Rydberg blockade on a trigonal bipyramid without equatorial bonds, at detuning Δ = 6

Among 5 atoms, the blockaded pairs are 1–4, 1–5, 2–4, 2–5, 3–4, 3–5. No such pair may be doubly excited. In units of half the Rabi frequency, H = −Σ σˣᵢ − Δk on the allowed configurations, where k counts excited atoms and Δ = 6. Bound the lowest energy E₀.

Bounds, including those on Hψ/ψ, ⟨k⟩ and the cliques' levels, are rounded outwards (lower ones down, upper ones up). Widths come from the printed bounds.

Keeping the blockade only inside the cliques {1,5}, {2,4}, {3} enlarges the space, which can only lower the energy. Each clique is then a superatom whose drive grows as √size, with lowest level −(6 + √(36 + 4×2))/2 > −6.317 and −(6 + √(36 + 4×1))/2 > −6.163, so E₀ ≥ −2×6.317 − 6.163 = −18.797.

Off-diagonal elements are ≤ 0, so E₀ ≥ min Hψ/ψ for any ψ > 0 (Barta). The N(k) configurations with k excitations leave at most F(k) atoms free to be excited. Take ψ = 3.7ᵏ. Then Hψ/ψ (last column) is lowest for an excited set that leaves the most free:
k | N | such a set | its free atoms | F | −k/3.7 − 6k − 3.7F ≥
0 | 1 | {} | {1…5} | 5 | −18.5
1 | 5 | {1} | {2,3} | 2 | −13.68
2 | 4 | {1,2} | {3} | 1 | −16.25
3 | 1 | {1,2,3} | {} | 0 | −18.82
So this ψ gives E₀ ≥ −18.82. From above, ψ = 8.1ᵏ weights the rows by N×65.61ᵏ ≈ 1, 328, 17,219, 282,430. The unrounded weights give ⟨k⟩ ≥ 2.940, so E₀ ≤ −(6 + 2/8.1)⟨k⟩ ≤ −18.36.

Now let ψ be any function of k. Barta gives E₀ ≥ −18.49 if every ratio r(k) = ψ(k+1)/ψ(k) has F(k)r(k) ≤ 18.49 − 6k − k/r(k−1). Rounding each down:
  r(0) = 18.49/5 → 3.698
  r(1) = (18.49 − 6 − 1/3.698)/2 → 6.109
  r(2) = (18.49 − 12 − 2/6.109)/1 → 6.162
and finally 18.49 − 18 − 3/6.162 ≈ 0.0031 ≥ 0. This is a tridiagonal eigenproblem with squared off-diagonals (k+1)F(k) = 5, 4, 3. Rayleigh's upper bound replaces F(k) by its mean (k+1)N(k+1)/N(k), giving 5, 2²×4/5 ≈ 3.20, 3²×1/4 ≈ 2.25.

Or each excited atom brings its own factor:
atoms | neighbours | factor | true occupation ≈
1, 2, 3 | 1: {4,5} | 5.96 | 0.97
4, 5 | 4: {1,2,3} | 0.31 | <0.0001
Of the 11 configurations, none is worse than the first of these three:
  {1,2,3} excited, none free: −18 − 3/5.96 ≥ −18.504
  none excited, all free: −3×5.96 − 2×0.31 ≥ −18.500
  {4,5} excited, none free: −12 − 2/0.31 ≥ −18.452
So E₀ ≥ −18.504, against −18.82 with one factor.

Barta's and Rayleigh's bounds, each optimized separately, with parameters counted after symmetry and widths relative to the 0.486835 that driving provably gains below −18:
  ψ(k), from the two tridiagonal eigenvalues (3 parameters): [−18.4871, −18.3686], 24%
  a factor per excited atom (2 parameters): [−18.5032, −18.4868], 3.4%
  × a function of k (4 parameters): [−18.486844, −18.486835], 0.0018%
  × a factor per free atom (5 parameters): [−18.486837, −18.486835], <0.001%
  eigenvector (all 11 configurations): [−18.486836, −18.486835]

Eigenvectors also give E₀ ≥ −17.7569 at Δ = 5.75 and −19.2184 at 6.25. By concavity in Δ, the ground state's ⟨k⟩ lies between 4(18.486835 − 17.7569) = 2.91974 and 4(19.2184 − 18.486835) = 2.92626. So a measurement finds the one maximum independent set with probability ≥ ⟨k⟩ − 2 ≥ 0.91974 (numerically 0.92).